Young-diagram inequalities for the SU(4) ladder with unequal legs

For each n ∈ ℤ, the sites aₙ and bₙ have four states (colours), P swaps two sites, and

H = Σₙ [4 P(aₙ, aₙ₊₁) + P(bₙ, bₙ₊₁) + 8 P(aₙ, bₙ)].

Bound the ground-state energy per cell, e, in exact rationals.

Bounds and percentage ranges are rounded outwards (lower ends down, upper ends up), but values after ≈ are rounded to the nearest. The gap and percentages come from the printed bounds.

Averaged over n, let x = ⟨P(aₙ, aₙ₊₁)⟩, y = ⟨P(bₙ, bₙ₊₁)⟩ and z = ⟨P(aₙ, bₙ)⟩, so that e = 4x + y + 8z. A block here is two groups of sites, with one coupling inside each and one between them. The sum P(A) of all swaps in a group equals Σ(column − row) over the boxes of its Young diagram, which has at most four rows and is written by row lengths. The swaps across are P(A; B) = P(A ∪ B) − P(A) − P(B), and α⊗β → γ gives the diagrams of A, B and A ∪ B. A block's lowest level, averaged over its images under the lattice's symmetries, is a linear inequality on the means, and a linear program combines these.

Single bonds give x ≥ −1, y ≥ −1 and z ≥ −1, so e ≥ −4 − 1 − 8 = −13. Such blocks of three, four, five or six gain nothing in x, y and z alone.

Bring in the uncoupled p = ⟨P(aₙ, bₙ₊₁) + P(bₙ, aₙ₊₁)⟩/2, which must cancel in the end:
- P(a₁, b₁, a₃, b₃; a₂, b₂) is least for [211]⊗[2] → [2211], at −5 + 2 − 1 = −4, tied with [22]⊗[11] → [2211], [22]⊗[2] → [222] and [31]⊗[11] → [3111], so x + y + 2p ≥ −2.
- 2P(b₁, a₂; a₁) − P(b₁, a₂) is least for [11]⊗[1] → [111], at 2(−3 + 1) − (−1) = −3, tied with [2]⊗[1] → [21], so 2x + 2z − p ≥ −3.
- 2P(b₁, a₂; b₂) − P(b₁, a₂) is least for [11]⊗[1] → [111], at 2(−3 + 1) − (−1) = −3, tied with [2]⊗[1] → [21], so 2y + 2z − p ≥ −3.
Then e = (5/6)(x + y + 2p) + (19/12)(2x + 2z − p) + (1/12)(2y + 2z − p) + (14/3)z ≥ −5/3 − 19/4 − 1/4 − 14/3 = −34/3 ≈ −11.3333. An optimal point is x = −2/3, y = −2/3, z = −1, p = −1/3.

Bring in the uncoupled q = ⟨P(aₙ, aₙ₊₂)⟩, which must cancel in the end:
- 2P(b₁, a₂, a₃; a₁, b₂) − P(a₁, b₂) is least for [111]⊗[2] → [2111], at 2(−5 + 3 − 1) − 1 = −7, tied with [21]⊗[11] → [2111] and [21]⊗[2] → [221], so 2x + 2y + 4z + p + 2q ≥ −7.
- P(a₁, b₂, b₃, a₄; a₂, a₃) is least for [211]⊗[2] → [2211], at −5 + 2 − 1 = −4, tied with [22]⊗[11] → [2211], [22]⊗[2] → [222] and [31]⊗[11] → [3111], so x + z + p + q ≥ −2.
- 3P(a₁, b₂, a₃; a₂) − P(a₁, b₂, a₃) is least for [111]⊗[1] → [1111], at 3(−6 + 3) − (−3) = −6, tied with [21]⊗[1] → [211] and [3]⊗[1] → [31], so 6x + 3z − 2p − q ≥ −6.
- P(a₁, b₁, a₂, a₃, b₃; b₂) is least for [221]⊗[1] → [2211], at −5 + 2 = −3, tied with [311]⊗[1] → [3111], so 2y + z + 2p ≥ −3.
Then e = (1/7)(2x + 2y + 4z + p + 2q) + (2/7)(x + z + p + q) + (4/7)(6x + 3z − 2p − q) + (5/14)(2y + z + 2p) + (71/14)z ≥ −1 − 4/7 − 24/7 − 15/14 − 71/14 = −78/7 ≈ −11.1429. An optimal point is x = −13/21, y = −2/3, z = −1, p = −1/3, q = −1/21.

All two-group blocks of up to six among seven consecutive sites (ordered a₁, b₁, a₂, …), with 10 unknowns, give e ≥ −89/8 = −11.125 from 7 inequalities, a separate certificate that is not printed. The uncoupled p and q were picked with hindsight, by trying subsets of the means in this program's certificate.

From above, take products of antisymmetrized blocks. A swap is −1 inside one, and between blocks its mean is the chance of equal colours. Periods of 1, 2, 3 and 4 cells were searched.
- Single sites, repeated every two cells: give colour 1 to a₁, b₂ and colour 2 to b₁, a₂. Then x = 0, y = 0 and z = 0, so e ≤ 0.
- Pairs, repeated every two cells: antisymmetrize a₁b₁ in colours {1, 2} and a₂b₂ in colours {3, 4}. Then x = 0, y = 0 and z = −1, so e ≤ −8.
- Up to four sites, repeated every two cells: antisymmetrize a₁b₁a₂b₂ in a singlet. Then x = (−1 + 1/4)/2 = −3/8, y = (−1 + 1/4)/2 = −3/8 and z = −1, so e ≤ −79/8 = −9.875.

Numerically, weighted clusters of 8 sites certify e ≥ −10.637 (2 s), and a matrix-product state of bond dimension 32 certifies e ≤ −10.209 (4 s). The gap between the rational bounds −89/8 (from all two-group blocks) and −79/8 is 1.25, about 9.3% of the best upper bound's depth below the infinite-temperature energy of 3.25. By the numerical bounds, the rational lower bound's own error is 39 to 74% of that gap.

The matrix-product state has x = −0.48448, y = −0.40737, z = −0.98307, p = −0.36491 and q = 0.34264 (uncertified). Its excess over −78/7, which includes its own error, is the sum of each inequality's slack times its multiplier:

inequality | slack | multiplier | product
2x + 2y + 4z + p + 2q ≥ −7 | 1.60439 | 1/7 | 0.2292
x + z + p + q ≥ −2 | 0.51018 | 2/7 | 0.1458
6x + 3z − 2p − q ≥ −6 | 0.53109 | 4/7 | 0.3035
2y + z + 2p ≥ −3 | 0.47237 | 5/14 | 0.1687
z ≥ −1 | 0.01693 | 71/14 | 0.0859

These products, from the rounded means, add up to 0.9331.